Two fermions and an impurity in a one-dimensional trap

Two identical fermions A of mass 3 and an atom B of mass 4 move on a continuous line, each in a harmonic trap with ħ = ω = 1. Pairs repel by gδ(x − x′), with g(AB) = 5. E is the lowest level of even parity of the internal motion, without the centre of mass's ½.

Bounds are rounded outwards (lower ones down, upper ones up). Gaps come from the printed numbers.

In mass-scaled coordinates this is a plane oscillator, where a pair of reduced mass μ makes a δ line of strength γ = g√μ: 5√(12/7) = 6.5465 for AB. Each ordering fills a wedge of angle φ, with cos²φ = (3/2) × (12/7)/3² = 2/7 (57.69°) for AAB and cos²φ = (12/7) × (12/7)/4² = 9/49 (64.62°) for ABA. Free levels are 3, 5, 5, 7, 7, 7, 9, 9, …, and hard cores on all three pairs give 1 + 180°/57.69° in AAB, so 3 ≤ E ≤ 4.121.

In the free state with (1, 1) quanta along and across AA, √π V = 2 × 6.5465 × 30/49 ≈ 8.016, so first order estimates 3 + 8.016/√π = 7.523, beyond even the hard-core value.

Weinstein weakens each line by letting it act on only n Hermite modes. With G their free resolvent, each negative eigenvalue of 1/γ + G(ε) is a level lifted above ε. Take ε = 3.43 and the mode exp(−x²/2), which leaves 2.93 for the motion across. On one line G = Γ(−1.215)/2Γ(−0.715) = −0.5121. Between lines √π G = Σⱼ C(2j, j) 4⁻ʲ cos²ʲφ/(2j + 1 − ε):
AB and the other AB: −1/2.43 − (9/98)/0.43 + (243/19208)/1.57 + 0.00194/3.57 + 0.000311/5.57 + …, so the whole series gives G = −0.3478.
On the normalized difference of the AB modes, 1/γ + G = 0.1528 − 0.5121 + 0.3478 ≈ −0.012. Of one free level under 3.43, none can stay, so E ≥ 3.43. At 3.48, 0.050 lifts zero of one, too few.

Rayleigh–Ritz with polynomials in each wedge's polar coordinates gives upper bounds. Gaps are relative to the shift from 3, about 0.970.
n | trial functions | lower | upper | gap | time
1 | hard cores | 3.43 | 4.13 | 72% | 40 ms
2 | 10 | 3.96 | 4.08 | 12% | 50 ms
4 | 36 | 3.970418 | 3.970442 | 0.0025% | 50 ms
8 | 78 | 3.97042729 | 3.97042783 | 5.6×10⁻⁵% | 50 ms
So 3.97042729 ≤ E ≤ 3.97042783.

The same methods enclose the other low levels of this symmetry.
level | free | bounds (lower at n = 8) | all cores hard
second | 5 | [5.936775, 5.936779] | 3 + 180°/57.69° ≈ 6.120 in AAB
third | 5 | [6.210819, 6.210820] | 1 + 360°/64.62° ≈ 6.571 in ABA
fourth | 7 | [7.118212, 7.118213] | 1 + 360°/57.69° ≈ 7.240 in AAB
fifth | 7 | [7.907231, 7.907240] | 5 + 180°/57.69° ≈ 8.120 in AAB
sixth | 7 | [8.180213, 8.180218] | 3 + 360°/64.62° ≈ 8.571 in ABA

Scaling all couplings:
g(AB) | lower at n = 16 | upper
0.5 | 3.3535251 | 3.3535252
2.5 | 3.8371978 | 3.8371980
10 | 4.0440481 | 4.0440482
50 | 4.1048819 | 4.1048820